Stability against breakup of charges (−1, −1, −1, +4, −1) of masses (3, 3, 3, 1, 1) in a plane

Five point charges move in a continuous plane, with H = Σ pᵢ²/2mᵢ + Σᵢ<ⱼ qᵢqⱼ/rᵢⱼ and ħ = 1. Particles 1 to 5 have charges −1, −1, −1, +4, −1 and masses 3, 3, 3, 1, 1. E is the bottom of the spectrum, at zero total momentum. No exclusion principle is imposed, as if identical particles were bosons or all had different internal states. Labels such as 14 name groups of particles. Is there a bound state, and by how much?

All bounds are rounded outwards (lower ones down, upper ones up). Percentages come from the printed numbers and, except the first trial function's, are rounded down.

By the HVZ theorem the continuum starts at the lowest breakup into two fragments. A trial energy proves binding only against lower bounds on those. A fragment with no attraction counts as 0, and a pair with attraction −g/r and ν = 1/mᵢ + 1/mⱼ has −2g²/ν. Triples are bounded below by a verified local energy (Barta) or by their pairs, and quadruples by a splitting into triples. Upper bounds come from Gaussians or from their own breakups. Rounded outwards:
14, 24, 34: g = 4, ν = 4/3, energy −24
45: g = 4, ν = 2, energy −16
124, 134, 234: [−45.716, −45.541], at least 89% below its pair 14
145, 245, 345: [−36.742, −36.614], at least 52% below its pair 14
1234: [−63.904, −61.068]
1245, 1345, 2345: [−54.883, −53.146]

The breakups, up to symmetry, are:
fragments | their charges | energy
1234 + 5 | +1, −1 | [−63.904, −61.068]
1245 + 3 | +1, −1 | [−54.883, −53.146]
124 + 35 | +2, −2 | [−45.716, −45.541]
145 + 23 | +2, −2 | [−36.742, −36.614]
125 + 34 | −3, +3 | −24
123 + 45 | −3, +3 | −16
1235 + 4 | −4, +4 | 0
The lowest is 1234 + 5. If the lowest breakup has oppositely charged fragments, their 1/r tail binds them. Here every breakup is of that type. So the system is bound whatever a trial function gives.

A first trial function is exp(−Σ aᵢⱼrᵢⱼ²), with a₁₄ = a₂₄ = a₃₄ = 9.5, a₄₅ = 0.65 and the rest zero. Its kinetic energy is Σaν ≈ (3 × 9.5 × 4/3 + 0.65 × 2) ≈ 39.3. Each ⟨1/r⟩ is √(2π/Ω), where Ω is the pair's resistance in a network of conductances aᵢⱼ: Ω₁₂ = Ω₁₃ = Ω₂₃ = 0.2105, Ω₁₄ = Ω₂₄ = Ω₃₄ = 0.1053, Ω₁₅ = Ω₂₅ = Ω₃₅ = 1.644, Ω₄₅ = 1.538. The potential energy is 3 × 5.463 − 12 × 7.725 + 3 × 1.955 − 4 × 2.021 ≈ −78.5. The total, about −39.2, is 39% short of −63.904.

Sums of such Gaussians, symmetrized and with every aᵢⱼ locally optimized as a random search adds terms, under a growing cap on their widths, give in ball arithmetic the upper bounds U. Margins are relative, and rounded down.
Gaussians | U | margin below −63.904 | below −61.068 (no proof) | seconds
1 | −54.5 | −14.8% | −10.8% | 0.02
4 | −62.5 | −2.20% | 2.34% | 0.2
12 | −63.8 | −0.163% | 4.47% | 0.7
35 | −64.120 | 0.338% | 4.99% | 2.0
100 | −64.161 | 0.402% | 5.06% | 8.3
300 | −64.165 | 0.408% | 5.07% | 47

U first passes −63.904 with 35 Gaussians. The system is bound, by at least 0.261. A separate splitting of H into triples gives E ≥ −69.83, so the binding energy is at most 8.77.

In the last trial state (⟨1/r⟩ is rounded so as to raise the energy, and ⟨r⟩ is uncertified):
pairs | qᵢqⱼ | ⟨1/r⟩ | ⟨r⟩ | ⟨r⟩ of the pair alone
12, 13, 23 | +1 | 7.8991 | 0.207 | –
14, 24, 34 | −4 | 11.947 | 0.165 | 0.167
15, 25, 35 | +1 | 4.2479 | 0.421 | –
45 | −4 | 5.3506 | 0.397 | 0.250